Raising a lower bound a few pairs of Majorana operators at a time: the out-of-plane π electrons of cyanic acid

Cyanic acid (CHNO, SMILES OC#N). Bond lengths in Å: C–N 1.14. We keep 4 electrons in 3 atom-centred combinations of RHF/cc-pVDZ orbitals, and freeze the other 18. They are 1 = p(O), 2 = p(C), 3 = p(N).

Let a_p and b_p remove an up and a down electron from orbital p, and E_pq = a_p†a_q + b_p†b_q. Then H = Σ h_pq E_pq + ½ Σ (pq|rs) (E_pq E_rs − δ_qr E_ps) is defined by these rounded integrals, with h_pq = h_qp and (pq|rs) = (qp|rs) = (rs|pq). Any others are set to zero. That can drop small repulsion integrals, apart from their mean field, which we add to h. With that and the rounding, this H is only a model of the active space. Energies are in millihartree.
h11 = −1887, h22 = −1502, h33 = −1328, h12 = −139, h13 = 23, h23 = −187
(11|11) = 802, (11|22) = 360, (11|33) = 215, (22|22) = 656, (22|33) = 392, (33|33) = 744
(12|12) = 5, (23|23) = 8
(11|12) = −5, (11|13) = 11, (11|23) = −12, (22|12) = −5, (22|13) = −3, (22|23) = −7, (33|12) = −12, (33|13) = 10, (33|23) = −9
(12|23) = −2

Number the spin orbitals so that c_p = a_p and c_(p+3) = b_p. Take the Majorana operators x_j = c_j† + c_j and w_j = c_j† − c_j, the second without its usual factor of i, to keep everything real. They all anticommute, and x_j† = x_j, w_j† = −w_j, x_j² = 1 and w_j² = −1. The occupation of spin orbital j is (1 − x_j w_j)/2. Then H is the average of this sum and its image under the exchange of up and down, j ↔ j + 3:
−3206 + 913.5 x1w1 + 156 x1w2 − 31.5 x1w3 − 156 w1x2 + 31.5 w1x3 + 428.5 x2w2 + 207 x2w3 − 207 w2x3 + 353 x3w3 + 177.5 x1w1x2w2 − 6 x1w1x2w3 + 6 x1w1w2x3 + 107.5 x1w1x3w3 + 200.5 x1w1x4w4 − 2.5 x1w2x4w4 + 5.5 x1w3x4w4 + 2.5 w1x2x4w4 − 5.5 w1x3x4w4 + 180 x1w1x5w5 − 6 x1w1x5w6 + 6 x1w1w5x6 + 107.5 x1w1x6w6 − 0.5 x1x2w2w3 − 6 x1w2x3w3 + 1.25 x1w2x4w5 − 2.5 x1w2w4x5 − 2.5 x1w2x5w5 − x1w2x5w6 + x1w2w5x6 − 6 x1w2x6w6 − 1.5 x1w3x5w5 + 5 x1w3x6w6 + 0.5 w1x2w2x3 + 6 w1x2x3w3 + 1.25 w1x2w4x5 + 2.5 w1x2x5w5 + w1x2x5w6 − w1x2w5x6 + 6 w1x2x6w6 + 1.5 w1x3x5w5 − 5 w1x3x6w6 + 192 x2w2x3w3 + 164 x2w2x5w5 − 3.5 x2w3x5w5 + 3.5 w2x3x5w5 + 196 x2w2x6w6 + 2 x2w3x5w6 − 4 x2w3w5x6 − 4.5 x2w3x6w6 + 2 w2x3w5x6 + 4.5 w2x3x6w6 + 186 x3w3x6w6

E₀ is the lowest energy of this finite-basis H for N↑ = 2 up and N↓ = 2 down electrons. ⟨H⟩ is linear in the moments, the expectation values of products of Majorana operators. As H is real, we can take the state to be real. Then products that are minus their own adjoint have moment zero, and so do those that change N↑ by an odd number. We also average the state over the exchange, so that images have the same moment. Minimizing ⟨H⟩ over all values of the moments that meet a chosen set of necessary conditions is a semidefinite program, and gives a lower bound (the moment or sum-of-squares hierarchy, or bootstrap).

The conditions that we impose are:
- Box bounds: every moment is within ±1.
- The square O†O has ⟨O†O⟩ ≥ 0 for every real combination O of the operators in a chosen basis, so that their moment matrix ⟨A†B⟩ is positive semidefinite. The basis can hold 1 and any product of two Majorana operators. The matrix has two blocks: mixed, for those that change N↑ by one, and same-spin, for the others. A moment enters the program when it first appears in H or in a condition, so a larger basis can bring new unknowns. So we test a candidate on the known part of its matrix, leaving out the operators whose products with it are new moments.
- Sum rules: ⟨(2N↑ − 4)P⟩ = ⟨(2N↓ − 4)P⟩ = 0 for every operator P that the basis can hold, where 2N↑ = 3 − x1w1 − x2w2 − x3w3 and 2N↓ = 3 − x4w4 − x5w5 − x6w6.

This H is small enough to diagonalize, so we do that first. To make a trial state, we take the main kets of the exact lowest state, and optimize and round their amplitudes. This trial state, which we don't normalize, gives an upper bound. Its kets give the occupations of the spin orbitals, whose creators stand in that order.
ψ = 50|101110⟩ + 50|110101⟩ + 43|101101⟩ + 30|110110⟩ + 16|011110⟩ + 16|110011⟩ + 15|011101⟩ + 15|101011⟩ + 3|011011⟩
Its energy is U ≈ −4641.176. By the gap we mean U minus the lower bound, and by a gain or loss a rise or fall of the lower bound. We also use E₀ to judge our progress and decide when to stop.

We start with these operators in the basis:
Block same-spin: 1, x1w1, x1x2, x1w2, x1x3, x1w3, w1x2, w1w2, w1x3, w1w3, x2w2, x2x3, x2w3, w2x3, w2w3, x3w3
The bound is then −5101.

At each step we look for single operators or small groups that would rule out the current minimizer, and shortlist them, mainly by cheap estimates that use ψ. We try each candidate by solving again, and keep the one that raises the bound most per operator. Those that we show or work through are picked afterwards: the winner, and a sample that favours large gains and violations. Choices are made before rounding, and ties or very near ties are broken arbitrarily. Gains, losses and computed bounds follow from the rounded gaps, so a very small gain or loss shows as zero. Moments, matrix entries, weights and other diagnostics are each rounded from unrounded values, so they can disagree in the last digits, or show as zero when small. Numbers are computed in floating point unless they are called proved. Proved bounds are rounded outwards, and the windows between them come from the printed numbers. By the minimizer we mean the optimal moments, taken near their analytic centre if they aren't unique.

The dual solution is a certificate: it writes ⟨H⟩ as the bound plus nonnegative terms, such as weighted squares. A term's slack is its value in ψ, so the slacks add up to the gap and show where the bound, or ψ, falls short. In a tight certificate, an operator's square can therefore have a large weight only if the operator nearly annihilates ψ. A certificate's split into squares isn't unique, so squares that we quote in different places can come from different splits.

Step 1. The gap is 460. We try 22 candidates, and show 9.
(a) The minimizer has ⟨x1w1x4w4⟩ = −1 (0.78 in ψ), ⟨x1w1x2w3⟩ = 0.97 and ⟨x1w1x5w6⟩ = 1. For O = x1w1 − x2w3 + x4w4,
⟨O†O⟩ = 3 − 2⟨x1w1x2w3⟩ + 2⟨x1w1x4w4⟩ − 2⟨x1w1x5w6⟩ = 3.00 − 1.94 − 2.00 − 2.00 = −2.94, against 1.2 in ψ.
Adding x4w4 would constrain ⟨x1w1x4w4⟩ and ⟨x1w1x6w6⟩, whose box-bound terms have slack 200 + 71 = 271. It gains 278.
(b) The minimizer has ⟨x1w1⟩ = −0.94. For O = x1x4 + x1w4 + w1x4,
⟨O†O⟩ = 3 + 4⟨x1w1⟩ + 2⟨x1w1x4w4⟩ = 3.00 − 3.76 − 2.00 = −2.76, against 1.0 in ψ.
Adding x1x4, x1w4 and w1x4 would constrain ⟨x1w1x4w4⟩, whose box-bound term has slack 200. They gain 229.
Gains from other candidates: x4w4, x4w5 and x5w6 → 299; x4w4, x5w5 and x5w6 → 443; x4w4, x5w5 and w5x6 → 443; x4w5, w4x5 and x6w6 → 223; w4x5 → 9; w5x6 → 14; x6w6 → 215.
We keep x4w4.

Step 2. The gap is 182.1. We try 22 candidates.
Terms with most slack, taking at most one from each block: 83(1 + ⟨x2w2x5w5⟩) has 62; 71(1 + ⟨x3w3x6w6⟩) has 52; the square of x3w3 + 0.49 x2w2 − 0.29 x2x3 + 0.29 w2w3 + … with weight 656 has 24.
The off-diagonal moments that lower the minimizer's energy most, relative to ψ, are ⟨x2w3w5x6⟩ = 1 (−0.87 in ψ; coefficient −4 in ⟨H⟩, counting every term with this moment), ⟨x1w2x6w6⟩ = 1 (−0.03 in ψ; coefficient −6 in ⟨H⟩) and ⟨w1x2x6w6⟩ = −1 (0.03 in ψ; coefficient 6 in ⟨H⟩).
As a check, we then solve for each operator not yet in block same-spin, with these gains: x4x5 → 0.0; x4w5 → 8.7; x4x6 → 0.0; x4w6 → 6.4; w4x5 → 8.7; w4w5 → 0.0; w4x6 → 6.4; w4w6 → 0.0; x5w5 → 153.4; x5x6 → 0.0; x5w6 → 12.9; w5x6 → 12.9; w5w6 → 0.0; x6w6 → 153.4.
The best of these is also the best of our candidates. We keep x5w5.

Step 3. The gap is 28.72. We try 22 candidates, and show 9.
Terms with most slack: 4.0(1 − ⟨x2w3w5x6⟩) has 7; the square of x3w3 + 0.9 x2w2 − 0.3 x4w4 − 0.22 x1x2 + … with weight 358 has 5; 2.0(1 + ⟨x2w3x5w6⟩) has 3.7.
(a) The minimizer has ⟨x2w3x5w6⟩ = −1 (0.87 in ψ; coefficient 2 in ⟨H⟩) and ⟨x2w3⟩ = −0.88. For O = x2w3 + x5w6 + 1,
⟨O†O⟩ = 3 + 2⟨x2w3x5w6⟩ + 4⟨x2w3⟩ = 3.00 − 2.00 − 3.52 = −2.52, against 1.2 in ψ.
Adding x5w6 would bring in the new moments ⟨x1w3x5w6⟩ and ⟨w1x3x5w6⟩, and constrain ⟨x2w3w5x6⟩, ⟨x2w3x5w6⟩, ⟨x1w2x5w6⟩ and ⟨w1x2x5w6⟩, whose box-bound terms have slack 7.5 + 3.7 + 0.7 + 0.7 = 12.6. It gains 11.46.
(b) The minimizer has ⟨x2w3w5x6⟩ = 1 (−0.87 in ψ; coefficient −4 in ⟨H⟩) and ⟨w2x3⟩ = 0.88. For O = x2w3 − w5x6 + 1,
⟨O†O⟩ = 3 − 2⟨x2w3w5x6⟩ + 2⟨x2w3⟩ − 2⟨w2x3⟩ = 3.00 − 2.00 − 1.76 − 1.76 = −2.52, against 1.2 in ψ.
Adding w5x6 would bring in the new moments ⟨x1w3w5x6⟩ and ⟨w1x3w5x6⟩, and constrain ⟨x2w3w5x6⟩, ⟨w2x3w5x6⟩, ⟨x1w2w5x6⟩ and ⟨w1x2w5x6⟩, whose box-bound terms have slack 7.5 + 3.7 + 0.7 + 0.7 = 12.6. It gains 11.46.
Gains from other candidates: x4w5 → 6.35; x4w5 and w4x5 → 10.70; x4w5, x5w6 and w5x6 → 22.33; x2w5, x2x6 and w3w5 → 6.21; x2w5, x2x6 and w3x6 → 6.21; w2x5, w2w6 and x3w6 → 6.21; w2w6, x3x5 and x3w6 → 6.21.
We keep x5w6. To see why x5w6 and x4w4 go together, note that x5w6|101101⟩ = x4w4|101110⟩. These kets have amplitudes 43 and 50 in ψ, so they cancel in x5w6 − 0.86 x4w4. Its square averages to 0.21 in ψ, against 1.0 for x5w6 alone. The new certificate has x5w6 in the square of x3w3 + 0.46 x2w2 − 0.46 x4w4 + 0.38 x5w6 − 0.29 w2x3 + …, with weight 18, and its cross terms with x5w6 supply all of the coefficient −4 of ⟨x2w3w5x6⟩ in ⟨H⟩.

In tables, O combines the new operators, and perhaps some already in the basis, so that its square has a negative average at the minimizer.

Step 4. The gap is 17.26. We try 22 candidates, and show 8.
Off the diagonal, the energy is lowered most by ⟨w2x3w5x6⟩ = −1 (0.87 in ψ; coefficient 2 in ⟨H⟩), ⟨x1w2w4x5⟩ = 1 (−0.08 in ψ; coefficient −2.5 in ⟨H⟩) and ⟨x1w2x4w5⟩ = −1 (0.08 in ψ; coefficient 1.25 in ⟨H⟩).
The minimizer has ⟨w2x3w5x6⟩ = −1 (0.87 in ψ; coefficient 2 in ⟨H⟩) and ⟨w2x3⟩ = 0.88. For O = w2w5 + x3w5 + x3x6,
⟨O†O⟩ = 3 − 4⟨w2x3⟩ + 2⟨w2x3w5x6⟩ = 3.00 − 3.52 − 2.00 = −2.52, against 1.2 in ψ.
Adding w2w5, x3w5 and x3x6 would constrain ⟨w2x3w5x6⟩, whose box-bound term has slack 3.7. They gain 3.07.
Other candidates:
add | O | ⟨O†O⟩ | in ψ | gain
x4w5 | x4w5 − 0.8 w1x2 + 0.8 w2x3 | −1.3 | 1.5 | 5.93
x4w5, w4x5, w5x6 | w1x2 − w2x3 + 0.8 w4x5 − 0.8 w5x6 − 0.7 x4w5 | −6.2 | 3.1 | 12.82
w5x6 | w2x3 + w5x6 − 1 | −2.5 | 1.2 | 4.86
x1x5, w2w4, x3w4 | w2w4 + 0.8 x1x5 + 0.7 x3w4 | −0.70 | 1.0 | 1.30
w1x4, x2w5, x2x6 | x2w5 + 0.8 w1x4 + 0.7 x2x6 | −0.70 | 1.0 | 1.30
w1w5, x2x4, w3x4 | x2x4 + 0.8 w1w5 + 0.7 w3x4 | −0.70 | 1.0 | 1.30
w2w5, w2x6, x3w5 | w2w5 + w2x6 + x3w5 | −2.5 | 1.2 | 3.07
We keep x4w5.

Step 5. The gap is 11.33. We try 23 candidates.
Terms with most slack: 2.0(1 + ⟨w2x3w5x6⟩) has 3.7; the square of x3w3 + 0.95 x2w2 + 0.43 w1w2 − 0.42 x4w4 + … with weight 251 has 3.3; 1.3(1 + ⟨w1x2w4x5⟩) has 1.4.
Off the diagonal, the energy is lowered most by ⟨w2x3w5x6⟩ = −1 (0.87 in ψ; coefficient 2 in ⟨H⟩), ⟨w1x2w4x5⟩ = −1 (0.08 in ψ; coefficient 1.25 in ⟨H⟩) and ⟨x2w3w5x6⟩ = −0.64 (−0.87 in ψ; coefficient −4 in ⟨H⟩).
As a check, we then solve for each operator not yet in block same-spin, with these gains: x4x5 → 1.51; x4x6 → 0.28; x4w6 → 1.61; w4x5 → 3.54; w4w5 → 0.38; w4x6 → 0.14; w4w6 → 1.09; x5x6 → 0.39; w5x6 → 4.94; w5w6 → 0.60; x6w6 → 0.00.
The best of these is also the best of our candidates. We keep w5x6.

Step 6. The gap is 6.39. We try 23 candidates.
Terms with most slack: the square of x3w3 + 0.8 x2w2 − 0.53 x4w4 + 0.51 w1w2 + … with weight 216 has 2.7; 1.3(1 + ⟨w1x2w4x5⟩) has 1.4.
Off the diagonal, the energy is lowered most by ⟨w1x2w4x5⟩ = −1 (0.08 in ψ; coefficient 1.25 in ⟨H⟩), ⟨x2w3w5x6⟩ = −0.65 (−0.87 in ψ; coefficient −4 in ⟨H⟩), ⟨x1w2⟩ = −0.347 (−0.342 in ψ; coefficient 156 in ⟨H⟩) and ⟨w1x2⟩ = 0.347 (0.342 in ψ; coefficient −156 in ⟨H⟩).
As a check, we then solve for each operator not yet in block same-spin, with these gains: x4x5 → 0.66; x4x6 → 0.02; x4w6 → 0.78; w4x5 → 1.95; w4w5 → 0.13; w4x6 → 0.50; w4w6 → 0.21; x5x6 → 0.03; w5w6 → 0.03; x6w6 → 0.00.
The best of these is also the best of our candidates. We keep w4x5.

If a square averages to −v at the minimizer, forcing it up to zero should raise the bound by about kv²/2, where k is its stiffness. A new operator often gains more than that, since it allows other squares too. One extra solve gives the stiffness of every square: 1/k = gᵀ(∇²Φ)⁻¹g, where g is the gradient of that average with respect to the independent moments, and Φ = −μ Σ log det is the interior-point solver's barrier, summed over the blocks and scalar inequalities, at the central path's point with μ = gap/200. These estimates can be a poor guide, so we leave them out at steps where box bounds account for much of the gap.

Step 7. The gap is 4.44. We try 12 candidates, and show 6.
Terms with most slack: the square of x3w3 + 0.65 x2w2 − 0.64 x4w4 − 0.35 x1x2 + … with weight 150 has 2.2.
Off the diagonal, the energy is lowered most by ⟨x2w3w5x6⟩ = −0.66 (−0.87 in ψ; coefficient −4 in ⟨H⟩), ⟨x1w2⟩ = −0.346 (−0.342 in ψ; coefficient 156 in ⟨H⟩), ⟨w1x2⟩ = 0.346 (0.342 in ψ; coefficient −156 in ⟨H⟩) and ⟨x2w3x5w6⟩ = 0.66 (0.87 in ψ; coefficient 2 in ⟨H⟩).
add | lowest eigenvector of the enlarged matrix | eigenvalue −v | eigenvector's square in ψ | k | kv²/2 | gain
x4x5 | 0.6 x4x5 + 0.5 w4x5 − 0.3 x1w3 + 0.3 w1x3 + … | −0.022 | 0.027 | 73 | 0.02 | 0.04
x4w6 | 0.4 x1w2 − 0.4 w1x2 + 0.4 x4w6 − 0.3 x1x2 + … | −0.025 | 0.030 | 690 | 0.22 | 0.42
x4w6, w4x6 | 0.4 x1w2 − 0.4 w1x2 − 0.3 x1x2 + 0.3 w1w2 + … | −0.040 | 0.037 | 290 | 0.23 | 0.46
w4x6 | 0.4 x1w2 − 0.4 w1x2 − 0.4 w4x6 − 0.3 x1x2 + … | −0.025 | 0.030 | 690 | 0.22 | 0.42
w4w6 | 0.5 x5w6 + 0.3 w4w6 − 0.3 x4w4 + 0.4 + … | −0.0051 | 0.13 | 380 | <0.01 | 0.01
w5w6 | 0.5 x5w5 − 0.4 w5w6 + 0.4 x4w4 − 0.4 x5w6 + … | −0.0029 | 0.085 | 2900 | 0.01 | 0.02
We keep x4w6.

Step 8. The gap is 4.02. We try 10 candidates, and show 7.
Gains from some candidates: x4x5 → 0.04; x4x6 → 0.01; x4x6 and w4w5 → 0.04; w4w5 → 0.04; w4x6 → 0.04; w4w6 → 0.03; x5x6 → 0.01.
A larger group can help where its members can't. So when progress is slow, we may also add many of a block's operators at once, and repeatedly drop those that the certificate needs least. Of the groups along the way that are small enough for one step (never over 14) and keep over 15% of the gain that the pruning starts with, we take the one that gains most per operator. Blocks that lack fewer than four operators are left out. A dash means that the operators added gain too little to be worth pruning, or that pruning left no such group.
block | missing operators | gain from all | group left by pruning | its gain | per operator
same-spin | 8 | 0.04 | – | – | –
mixed | 36 | 3.97 | x2x6, w2x6, x3x6, x3w6, w3x6, w3w6 | 2.03 | 0.34
We keep x2x6, w2x6, x3x6, x3w6, w3x6 and w3w6.

Step 9. The gap is 1.993. We try 24 candidates, and show 7.
Terms with most slack: the square of x2w2 + 0.84 x3w3 − 0.55 x4w4 + 0.55 w1w2 + … with weight 148 has 1.4.
Off the diagonal, the energy is lowered most by ⟨x2w3w5x6⟩ = −0.79 (−0.87 in ψ; coefficient −4 in ⟨H⟩), ⟨x2w3x5w6⟩ = 0.79 (0.87 in ψ; coefficient 2 in ⟨H⟩), ⟨w2x3w5x6⟩ = 0.79 (0.87 in ψ; coefficient 2 in ⟨H⟩) and ⟨x1w2w4x5⟩ = −0.04 (−0.08 in ψ; coefficient −2.5 in ⟨H⟩).
add | eigenvector | −v | in ψ | k | kv²/2 | gain
x4x5, w4w5, w4w6 | 0.5 x4w6 + 0.4 w4w6 + 0.3 x5w5 + 0.3 w4w5 + … | −0.0023 | 0.018 | 1700 | 0.004 | 0.034
w4x6 | 0.5 x1w3 + 0.4 w1w3 − 0.3 w1x2 − 0.2 w4x6 + … | −0.0026 | 0.019 | 1300 | 0.004 | 0.041
w4w6 | 0.7 x4w6 + 0.6 w4w6 + 0.2 x5w5 − 0.2 w5x6 + … | −0.0015 | 0.012 | 3200 | 0.004 | 0.026
x3w5 | 0.7 x3x6 + 0.4 w3x6 + 0.4 w2x6 + 0.2 x3w5 + … | −0.0066 | 0.0043 | 3300 | 0.072 | 0.138
x3w5, w3w5 | 0.6 x3x6 + 0.6 w3x6 + 0.3 x2x6 + 0.3 w2x6 + … | −0.010 | 0.0038 | 1700 | 0.085 | 0.148
w3x4, w3w5 | 0.8 w3x6 + 0.5 w3w5 + 0.2 x2x6 + 0.2 x3w6 + … | −0.010 | 0.0067 | 1500 | 0.075 | 0.138
w3w5 | 0.7 w3x6 + 0.4 x3x6 + 0.4 x2x6 + 0.2 w3w5 + … | −0.0066 | 0.0043 | 3300 | 0.072 | 0.138
We keep x3w5.

Step 10. The gap is 1.855. We try 34 candidates, and show 7.
Gains from some candidates: x4x5 → 0.031; w4w5 → 0.031; w4x6 → 0.035; w4w6 → 0.023; x1x6, w2w5 and w3x5 → 0.016; w1x6, x2x5 and w2w5 → 0.043; x2x5 and w2w5 → 0.018.
We again try pruning whole blocks.
block | missing operators | gain from all | group left by pruning | its gain | per operator
same-spin | 8 | 0.035 | – | – | –
mixed | 29 | 1.806 | x1x4, x1w4, w1x4, w1w4 | 1.120 | 0.280
We keep x1x4, x1w4, w1x4 and w1w4.

Step 11. The gap is 0.735. We try 34 candidates, and show 9.
Terms with most slack: the square of x1w4 + w1w4 + 0.99 w1x4 + 0.99 x1x4 + … with weight 26 has 0.34; the square of x3w3 + 0.72 x2w2 − 0.68 x4w4 − 0.58 + … with weight 76 has 0.25.
Off the diagonal, the energy is lowered most by ⟨x2w3w5x6⟩ = −0.859 (−0.869 in ψ; coefficient −4 in ⟨H⟩), ⟨x1w2x6w6⟩ = −0.020 (−0.025 in ψ; coefficient −6 in ⟨H⟩) and ⟨w1x2x6w6⟩ = 0.020 (0.025 in ψ; coefficient 6 in ⟨H⟩).
add | eigenvector | −v | in ψ | k | kv²/2 | gain
x4x5 | 0.6 x1x3 + 0.6 x4x5 + 0.4 w1x3 + 0.4 w4x5 + … | −0.042 | 0.0024 | 1100 | 1.0 | 0.333
x4x6 | 0.4 x1x2 + 0.4 x4x6 + 0.3 w1x2 + 0.3 x4w5 + … | −0.039 | 0.011 | 590 | 0.45 | 0.418
x1w6 | 0.4 x2x6 − 0.4 x1x4 − 0.4 w2x6 + 0.2 x1w6 + … | −0.039 | 0.0083 | 770 | 0.59 | 0.242
w1w6 | 0.4 w1w4 − 0.4 w2x6 + 0.4 x2x6 − 0.2 w1w6 + … | −0.038 | 0.0082 | 900 | 0.65 | 0.273
x2w5 | 0.4 w1x4 + 0.4 x1x4 − 0.4 x2w5 + 0.4 x3w5 + … | −0.031 | 0.0068 | 1300 | 0.62 | 0.264
w2x5 | 0.5 x1w4 + 0.5 x3x6 + 0.4 x1x4 − 0.3 w2x5 + … | −0.020 | 0.0067 | 1300 | 0.26 | 0.182
w2w6 | 0.5 x1w4 + 0.5 x1x4 + 0.4 w2w6 + 0.4 x3w6 + … | −0.039 | 0.0051 | 820 | 0.62 | 0.260
x3x4, x3w4 | 0.5 x3x4 + 0.5 x3w4 − 0.4 x1w4 − 0.4 x1x4 + … | −0.014 | 0.0020 | 4900 | 0.48 | 0.419
w3w5 | 0.5 x1x4 + 0.4 w3w5 + 0.4 w1x4 + 0.4 x3w5 + … | −0.032 | 0.0036 | 1100 | 0.56 | 0.254
We keep x4x6. The new certificate has x4x6 in the square of x1x2 + 0.88 w1x2 − 0.81 x2w2 + 0.24 x4x6 + …, with weight 26.

With 19 operators added, the bound is −4641.493 and the gap is 0.317. We stop here to keep the program small.

Gains from completing one block: same-spin → 0.239; mixed → 0.268.
Putting every allowed operator into the basis would leave a gap of 0.049.

To see which of the first 10 choices still matter, we take each out of the final basis in turn:
operators | gain when added | loss if removed now
x4w4 | 278 | 0.889
x5w5 | 153.4 | 13.77
x5w6 | 11.46 | 3.73
x4w5 | 5.93 | 1.419
w5x6 | 4.94 | 0.064
w4x5 | 1.95 | 1.404
x4w6 | 0.42 | 0.030
x2x6, w2x6, x3x6, x3w6, w3x6, w3w6 | 2.03 | 2.399
x3w5 | 0.138 | 0.177
x1x4, x1w4, w1x4, w1w4 | 1.120 | 1.538

The sum-of-squares certificate for the conditions that we chose, rounded to rational numbers and verified in exact arithmetic, proves E₀ ≥ −4641.493. These are some of its main squares:
weight | operator | slack
189 | w1w2 + 0.88 x1w2 + 0.64 x2w2 − 0.44 x1w3 + … | 0.039
118 | w1w3 + 0.85 x1w3 − 0.58 x3w3 + 0.46 x2x3 + … | 0.031
50 | w1w4 + 0.97 w1x4 + 0.97 x1w4 + 0.94 x1x4 + … | 0.193
32 | x3x6 + 0.89 w3x6 + 0.7 w2x6 + 0.69 x2x6 + … | 0.036
26 | x2x3 − 0.92 x3w3 − 0.81 w2w3 + 0.75 x2w2 + … | 0.018
Note that w1w2|101110⟩ = −x1w2|101110⟩. So this ket of ψ is annihilated by w1w2 + x1w2. Its square averages to 0.22 in ψ, against 1.0 for w1w2 alone.
Note that w1w3|101110⟩ = −x1w3|101110⟩. So this ket of ψ is annihilated by w1w3 + x1w3. Its square averages to 0.22 in ψ, against 1.0 for w1w3 alone.
Note that w1w4|101110⟩ = −w1x4|101110⟩. So this ket of ψ is annihilated by w1w4 + w1x4. Its square averages to 0.22 in ψ, against 1.0 for w1w4 alone.

With the trial state, we have proved −4641.493 ≤ E₀ ≤ −4641.175, a window of 0.318. Our earlier diagonalization gave E₀ ≈ −4641.225, so the lower bound is off by 0.268 and the upper by 0.050.